The order of the low levels of BeLiH⁶⁺ (line, R = 0.6 bohr)

Two electrons move in the continuum around fixed nuclei: Be, Li and H lie on a line in that order, with spacing R, where R = 0.6. In atomic units Ĥ = h₁ + h₂ + 1/r₁₂, with h = −∇²/2 − 4/r_Be − 3/r_Li − 1/r_H. Energies omit the nuclear repulsion, 3/0.6 + 12/0.6 + 4/1.2 ≈ 28.333. The point group is C∞v, of whose rotations about the z axis only multiples of 45° are used to sort the states. Levels are numbered 1¹Σ⁺, 2¹Σ⁺, … in each sector. How much of their order can be proved?

Bounds are rounded outwards (lower ones down, upper ones up). Gaps come from the printed numbers.

The states of h below −1.53 are counted by the eigenvalues above 1 of its Birman–Schwinger kernel. Expanding that in 1950 Sturmians, with a bound on the rest, shows that eigenvalue number 31 is at most 0.961, so there are only 30: 10×σ + 6×π + 3×δ + φ. Gaussian orbitals |i⟩ approximate those, and 3×σ + 2×π more allow for correlation. Bounds on their residuals prove h ≥ Σ eᵢ|i⟩⟨i| − 1.53(1 − P), where P projects on all 37. These are the main ones used below, with their radius about the centre of charge, their mean inverse distance from each kind of centre (which shows where they sit) and their e:

orbital | √⟨r²⟩ | ⟨1/r_Be⟩ | ⟨1/r_Li⟩ | ⟨1/r_H⟩ | e
1σ | 0.471 | 3.52 | 2.43 | 1.05 | −14.600
2σ | 0.628 | 2.29 | 2.72 | 1.58 | −9.602
1π | 0.900 | 1.36 | 1.36 | 0.94 | −6.121
3σ | 1.22 | 1.10 | 1.23 | 1.07 | −5.277
4σ | 1.3 | 1.16 | 1.05 | 1.33 | −4.282
5σ | 1.5 | 0.93 | 0.94 | 0.74 | −3.716

Without repulsion a configuration has its bare energy, the sum of its e. A state with an electron outside P is only known to lie above −14.600 − 1.53 = −16.130, a ceiling on every bound from these orbitals. Bazley's projection restores part of the repulsion: by Cauchy–Schwarz, 1/r₁₂ is at least the operator that is (Q r₁₂ Q)⁻¹ on a set Q of configurations and 0 elsewhere, so that replacement lowers every level. Here Q holds all 1369 products, and the true Ĥ in the same space gives upper bounds (24 s). Each gap is relative to the level's distance below the one-electron ion at −14.594.

level | leading configuration (uncertified) | its bare energy | lower | upper | gap
1¹Σ⁺ | (1σ)² 98% | −14.600 − 14.600 = −29.200 | −27.104 | −26.936 | 1.4%
1³Σ⁺ | 1σ 2σ over 99% | −14.600 − 9.602 = −24.202 | −22.904 | −22.866 | 0.46%
2¹Σ⁺ | 1σ 2σ 97% | −14.600 − 9.602 = −24.202 | −22.221 | −22.012 | 2.8%
1³Π | 1σ 1π 99% | −14.600 − 6.121 = −20.721 | −19.584 | −19.548 | 0.73%
1¹Π | 1σ 1π 97% | −14.600 − 6.121 = −20.721 | −19.422 | −19.335 | 1.8%
2³Σ⁺ | 1σ 3σ 98% | −14.600 − 5.277 = −19.877 | −18.963 | −18.940 | 0.53%
3¹Σ⁺ | 1σ 3σ 97% | −14.600 − 5.277 = −19.877 | −18.835 | −18.766 | 1.7%
3³Σ⁺ | 1σ 4σ 97% | −14.600 − 4.282 = −18.882 | −18.037 | −18.000 | 1.1%
4¹Σ⁺ | 1σ 4σ 86% | −14.600 − 4.282 = −18.882 | −17.976 | −17.900 | 2.3%
5¹Σ⁺ | 1σ 5σ 52% | −14.600 − 3.716 = −18.316 | −17.673 | −17.571 | 3.4%
4³Σ⁺ | 1σ 5σ 96% | −14.600 − 3.716 = −18.316 | −17.535 | −17.500 | 1.2%

The same calculation puts every other level at −17.443 or above, so exactly 5·1 + 1·2 + 4·3 + 1·6 = 25 states lie lower, counting each level's spin and spatial degeneracy. The proved order is 1¹Σ⁺ < 1³Σ⁺ < 2¹Σ⁺ < 1³Π < 1¹Π < 2³Σ⁺ < 3¹Σ⁺ < 3³Σ⁺ < 4¹Σ⁺ < 5¹Σ⁺ < 4³Σ⁺.

Separate Temple–Lehmann bounds with correlated Gaussians narrow 1¹Σ⁺ to [−26.9453023, −26.9452661], 1³Σ⁺ to [−22.868913, −22.868808] and 1³Π to [−19.552960, −19.552167].

Where one configuration makes up at least half of both a triplet and a singlet of the same symmetry, the best of these enclosures test Hund's rule. The means are those of the pure configuration in each spin:

configuration | levels | ⟨r₁₂⟩ | ⟨1/r₁₂⟩ | singlet − triplet | lower level
1σ 2σ | 1³Σ⁺, 2¹Σ⁺ | 0.854, 0.608 | 1.35, 2.31 | [0.647808, 0.856913] | triplet
1σ 1π | 1³Π, 1¹Π | 0.978, 0.880 | 1.20, 1.48 | [0.130167, 0.217960] | triplet
1σ 3σ | 2³Σ⁺, 3¹Σ⁺ | 1.23, 1.20 | 0.959, 1.17 | [0.105, 0.197] | triplet
1σ 4σ | 3³Σ⁺, 4¹Σ⁺ | 1.33, 1.31 | 0.910, 1.06 | [0.024, 0.137] | triplet
1σ 5σ | 4³Σ⁺, 5¹Σ⁺ | 1.44, 1.43 | 0.838, 0.905 | [−0.173, −0.036] | singlet